Free energy of the ternary alloy on the king's-move lattice

The infinite king's-move lattice has a site at each integer (x,y). Bonds join sites that differ by (1,0), (0,1), (1,−1) or (1,1). Each site holds an atom a, b or c, at equal chemical potentials. aᵢ is 1 if site i holds a, [ab]ᵢⱼ is 1 if the two sites hold one a and one b, both are otherwise 0, and so on. The Boltzmann weight has a factor (2/3)^([ab]ᵢⱼ) · (4/3)^([ac]ᵢⱼ − [bc]ᵢⱼ) for each bond. Bound κ = lim Z^(1/N), where Z sums these weights on a rectangle of N sites with free boundaries. The free energy per site is −kT ln κ.

Bounds are rounded outwards (lower ones down, upper ones up). Gaps and percentages come from the printed numbers.

Let λₙ and μₙ be the growth factors of Z per row on an open strip and on a cylinder, with rows of n sites. Building Z column by column instead uses a matrix S that is symmetric, because the weights are mirror symmetric. Rayleigh's principle for S, with half of a strip as trial vector, gives κ^(n−m) ≥ λₙ/λₘ for odd m < n, and tr Sⁿ gives κⁿ ≤ μₙ for even n (Calkin–Wilf).

Each growth factor is the top eigenvalue of a transfer matrix T. Rows equivalent under spatial symmetry form one class. Entry (i, j) sums the weights of all rows of class j that can follow one of class i.

Strip of 1, on a, b, c: 12T = [12 8 16; 8 12 9; 16 9 12] has the characteristic factor x³ − 36x² + 31x + 780, so λ₁ ≈ 2.8702.
Strip of 2, on aa, ab, ac, bb, bc, cc: 20736T = [20736 12288 98304 4096 24576 65536; 9216 12288 36864 9216 20736 20736; 36864 18432 98304 5184 20736 36864; 4096 12288 13824 20736 17496 6561; 16384 18432 36864 11664 17496 11664; 65536 27648 98304 6561 17496 20736] maps (39, 16, 37, 8, 16, 40) to (7689984, 3154944, 7217664, 1576104, 3137664, 7797384), so 7797384/40 ≤ 20736λ₂ ≤ 3154944/16. Numerically, λ₂ ≈ 9.4346.

Each eigenvalue lies between a Rayleigh quotient and the largest ratio (Tv)ᵢ/vᵢ of a positive vector (Collatz–Wielandt), and what follows uses those enclosures unrounded, or the exact values. The table takes the best m, and gives the least gap so far in ln κ over the estimated entropy, Δ ≈ 0.716 per site.
n | m | κ ≥ | κ ≤ | gap/Δ | time
2 | 1 | 3.2870 | 3.7939 | 20% | <0.01 s
3 | 1 | 3.4816 | – | 12% | <0.01 s
4 | 3 | 3.7104 | 3.7149 | 0.17% | <0.01 s
5 | 3 | 3.7110 | – | 0.15% | <0.01 s
6 | 5 | 3.71161 | 3.71184 | 0.0087% | <0.01 s
7 | 5 | 3.71162 | – | 0.0083% | <0.01 s
8 | 7 | 3.711631 | 3.711649 | 0.00068% | 0.07 s
9 | 7 | 3.711632 | – | 0.00064% | 0.07 s
10 | 9 | 3.7116323 | 3.7116339 | 6.0×10⁻⁵% | 0.8 s
11 | 9 | 3.7116324 | – | 5.6×10⁻⁵% | 0.7 s
12 | 11 | 3.71163247 | 3.71163262 | 5.6×10⁻⁶% | 10 s

Parity matters here: λ₇/λ₆ = 3.7116358 exceeds κ and μ₃^(1/3) = 3.699 is below κ. In ln κ, the row n = 4 lies 0.046% of Δ below the best lower bound and 0.12% above the best upper one, whereas the naive λ₄^(1/4) = 3.371 lies 13% below the lower.

Altogether 1.311471798 ≤ ln κ ≤ 1.311471840. Averaging each interaction independently, like Pauling, gives κ ≈ 3 × (17/18)² × 289/324 = 2.3869, whose logarithm lies 62% of Δ below the lower bound.